A Landau-level droplet of eight spin-polarized fermions at L = 78 with V₁, V₃ and V₅ repulsion: bounds from smaller clusters

Eight spin-polarized fermions in the plane are restricted to one Landau level, with orbitals of angular momentum 0, 1, 2, … and total angular momentum L = 78, which leaves 30,588 states. A pair of relative angular momentum m (odd) has the energy V_m = 1 at m = 1, 0.5 at m = 3, 0.25 at m = 5 and 0 beyond. Bound the least interaction energy E.

Bounds are rounded outwards (lower ones down, upper ones up), the certificate's constant down, and the first term of each S(x) up. Gaps come from the printed numbers.

The energy is Σ V_m n_m, where n_m ≥ 0 is the mean number of pairs with that m, so conditions on the n_m bound it from below. The m of the 28 pairs sum to 8/2 times the part of L that isn't in the centre of mass, so Σ m n_m ≤ 8·78/2 = 312, a mean m ≤ 78/7. That allows n₇ = 28, so it gives only E ≥ 0.

The guiding-centre structure factor at wave number √x is a mean square. Averaged over directions, that says S(x) = 4 exp(x/2) + Σ n_m L_m(x) ≥ 0, with Laguerre's L_m. With the first term rounded up, that optimum has S(0.5) ≈ 5.14 + 28·(−0.518) ≈ −9.4. Imposing it at 19 points up to x = 5 gives 2.27, at n₁ ≈ 0.888, n₃ ≈ 2.77, n₇ ≈ 15.72, n₂₁ ≈ 2.77 and n₂₃ ≈ 5.85 (rounded afterwards). The rounded certificate is V_m ≥ 0.5821 − 0.0326 m + 0.755 L_m(0.4) + 0.0184 L_m(0.8) + 0.00316 L_m(3) for m = 1, 3, …, 77, so E ≥ 28·0.5821 − 0.0326·312 − 0.755·4.89 − 0.0184·5.97 − 0.00316·17.93 ≥ 2.26. The unrounded certificate, which isn't printed, proves the stronger 2.27.

Clusters give another bound. Let e_k(M) be the least energy of k particles with angular momentum M. Any k of the eight have the same energy per pair as the whole, and a mean internal M ≤ 78(k − 1)/7, so the lower convex hull of e_k over all M ≤ 78 bounds that energy. Only M near the mean are listed, but the hull also takes in the others, bounded by diagonalization or by the hull for k − 1.
k = 3, mean M ≤ 156/7: the bound on e₃(21) is already 0, so there is no gain.
k = 4, mean M ≤ 234/7: for M = 29 to 38, e₄ ≥ 0.5011, 0.258, 0.258, 0.258, 0.258, 0.1046, 0.1046, 0.1018, 0.1018, 0.0279. The hull rests on M = 30 and 34, so E ≥ (28/6)·[(1/7)·0.258 + (6/7)·0.1046] ≥ 0.59.

From above, the best single configuration, in the orbitals 1, 2, 10, 11, 12, 13, 14, 15, has n₁, n₃, …, n₁₅ ≈ 1.95, 4.89, 2.80, 2.35, 2.96, 2.92, 1.82, 1.02 and, from all its unrounded n_m, E ≤ 5.10. Diagonalization gives 1.11, 4.00, 3.77, 4.17, 3.08, 1.96, 1.32, 1.18 and E ≤ 4.06.
bound | largest matrix | E ≥ | gap/4.06 | time
pairs | 1 | 0.00 | 100% | –
pairs and S(x) | 1 | 2.27 | 44% | 0.2 s
k = 3 | 61 | 0.00 | 100% | 20 ms
k = 4 | 441 | 0.59 | 85% | 0.2 s

For L = 75 to 80, the best of these methods, rerun at each L, put E in [2.66, 4.42], [2.53, 4.18], [2.40, 4.18], [2.27, 4.06], [2.14, 4.04], [2.01, 3.98].